Critical couplings of the well (1 + r)e^(−r), from Birman–Schwinger traces

In the continuum in three dimensions, H = −∇² − g v(r) (ħ = 1, mass ½), with v(r) = (1 + r)e^(−r). Bound states with ℓ = 0 appear at couplings g₁ < g₂ < …. Bound the first two from the sums Tₙ = Σⱼ gⱼ⁻ⁿ, then repeat for v multiplied by e^(−r) and for v multiplied by r.

Bounds are rounded outwards (lower ones down, upper ones up). Percentages come from the printed numbers.

At zero energy the reduced radial function obeys f″ = −g v f. Starting from f(∞) = 1, it is regular when the Jost function D(g) = f(0) vanishes. In f = Σ(−g)ⁿfₙ, with f₀ = 1, each fₙ₊₁ is v fₙ integrated twice from infinity. With D = Σ(−g)ⁿdₙ:

v f₀ = (1 + r)e^(−r)
f₁ = (3 + r)e^(−r)
d₁ = 3
v f₁ = (3 + 4r + r²)e^(−2r)
f₂ = (17/8 + 3r/2 + r²/4)e^(−2r)
d₂ = 17/8 = 2.125
v f₂ = (17/8 + 29r/8 + 7r²/4 + r³/4)e^(−3r)
f₃ = (427/648 + 155r/216 + r²/4 + r³/36)e^(−3r)
d₃ = 427/648 ≈ 0.6589506
v f₃ = (427/648 + 223r/162 + 209r²/216 + 5r³/18 + r⁴/36)e^(−4r)
f₄ = (2105/18432 + 3497r/20736 + 625r²/6912 + r³/48 + r⁴/576)e^(−4r)
d₄ = 2105/18432 ≈ 0.1142036
d₅ ≈ 0.01262452

Decimals are shown rounded, and later steps use unrounded values. D is the determinant Π(1 − g/gⱼ) of a positive kernel, so T₁ = d₁, T₂ = d₁T₁ − 2d₂, and so on by Newton's identities:

T₂ = 9 − 17/4 = 19/4 = 4.75
T₃ = 57/4 − 51/8 + 427/216 = 266/27 ≈ 9.851852
T₄ = 266/9 − 323/32 + 427/216 − 2105/4608 = 290053/13824 ≈ 20.98184
T₅ ≈ 44.86087

Positivity means Tₙ^(−1/n) < g₁ < Tₙ₋₁/Tₙ. By Bonferroni's inequalities, the first zero of D cut off at order n is a lower bound for odd n and an upper one for even n. A validated node count gives 0.46734787 < g₁ < 0.46734788, and brackets give each printed bound's relative error, from the middle of that interval.

n | Tₙ^(−1/n) | Tₙ₋₁/Tₙ | zero at order n
1 | 0.333 (29%) | none | 0.333 (29%)
2 | 0.4588 (1.8%) | 0.632 (35%) | 0.540 (16%)
3 | 0.46647 (0.19%) | 0.483 (3.3%) | 0.4637 (0.78%)
4 | 0.46723 (0.025%) | 0.4696 (0.48%) | 0.46755 (0.043%)
5 | 0.467333 (0.0032%) | 0.46771 (0.077%) | 0.4673408 (0.0015%)

Four traces also define a 2×2 Ritz problem, (T₁ − gT₂)(T₃ − gT₄) = (T₂ − gT₃)², or g² − 6.199869g + 549504/204679 = 0. Its roots G₁ ≈ 0.468417 and G₂ ≈ 5.7315 give g₁ ≤ 0.4685, 2.0 times closer than T₃/T₄, and g₂ ≤ 5.74. Taking G₂⁻⁴ ≈ 0.000927 out of T₄ raises that trace's bound from 0.4672390 to g₁ ≥ 0.4672441, which removes 4.7% of its error. Taking G₁⁻² ≈ 4.5576 out of T₂ gives g₂ ≥ 2.27, which is 16% below the node count's g₂ ≈ 2.6932.

For v multiplied by e^(−r):
v f₀ = (1 + r)e^(−2r)
f₁ = (1/2 + r/4)e^(−2r)
d₁ = 1/2 = 0.5
v f₁ = (1/2 + 3r/4 + r²/4)e^(−4r)
f₂ = (31/512 + r/16 + r²/64)e^(−4r)
d₂ = 31/512 ≈ 0.06054688
v f₂ = (31/512 + 63r/512 + 5r²/64 + r³/64)e^(−6r)
f₃ = (67/20736 + 281r/55296 + r²/384 + r³/2304)e^(−6r)
d₃ = 67/20736 ≈ 0.003231096
d₄ = 65665/679477248
T₂ = 1/4 − 31/256 = 33/256 ≈ 0.1289063
T₃ = 33/512 − 31/1024 + 67/6912 = 1213/27648 ≈ 0.04387297
T₄ = 1213/55296 − 1023/131072 + 67/41472 − 65665/169869312 = 869765/56623104 ≈ 0.01536060
Then g² − 36.65475g + 96.30135 = 0, so 2.84055 ≤ g₁ ≤ 2.8487 and, from T₂, 13.2 ≤ g₂ ≤ 33.9.

For v multiplied by r:
v f₀ = (r + r²)e^(−r)
f₁ = (8 + 5r + r²)e^(−r)
d₁ = 8
v f₁ = (8r + 13r² + 6r³ + r⁴)e^(−2r)
f₂ = (53/4 + 73r/4 + 10r² + 5r³/2 + r⁴/4)e^(−2r)
d₂ = 53/4 = 13.25
v f₂ = (53r/4 + 63r²/2 + 113r³/4 + 25r⁴/2 + 11r⁵/4 + r⁶/4)e^(−3r)
f₃ = (13501/1458 + 19549r/972 + 56r²/3 + 3037r³/324 + 145r⁴/54 + 5r⁵/12 + r⁶/36)e^(−3r)
d₃ = 13501/1458 ≈ 9.259945
v f₃ = (13501r/1458 + 85649r²/2916 + 37693r³/972 + 9085r⁴/324 + 3907r⁵/324 + 335r⁶/108 + 4r⁷/9 + r⁸/36)e^(−4r)
f₄ = (84911513/23887872 + 1983367r/186624 + 42023975r²/2985984 + 1335359r³/124416 + 427055r⁴/82944 + 8245r⁵/5184 + 1069r⁶/3456 + 5r⁷/144 + r⁸/576)e^(−4r)
d₄ = 84911513/23887872 ≈ 3.554587
T₂ = 64 − 53/2 = 75/2 = 37.5
T₃ = 300 − 106 + 13501/486 = 107785/486 ≈ 221.7798
T₄ = 431140/243 − 3975/8 + 54004/729 − 84911513/5971968 = 887318255/663552 ≈ 1337.225
Then g² − 2.481201g + 0.3834660 = 0, so 0.165368 ≤ g₁ ≤ 0.16561 and, from T₂, 0.98 ≤ g₂ ≤ 2.32.

In these two cases node counts give g₁ ≈ 2.84130 and 0.165386, and g₂ ≈ 15.745 and 1.1389, so g₂/g₁ goes from 5.76 to 5.54 and 6.89. Bargmann's 1/T₁ now falls short of g₁ by 30% and 24%, and T₂^(−1/2) by 2.0% and 1.3%.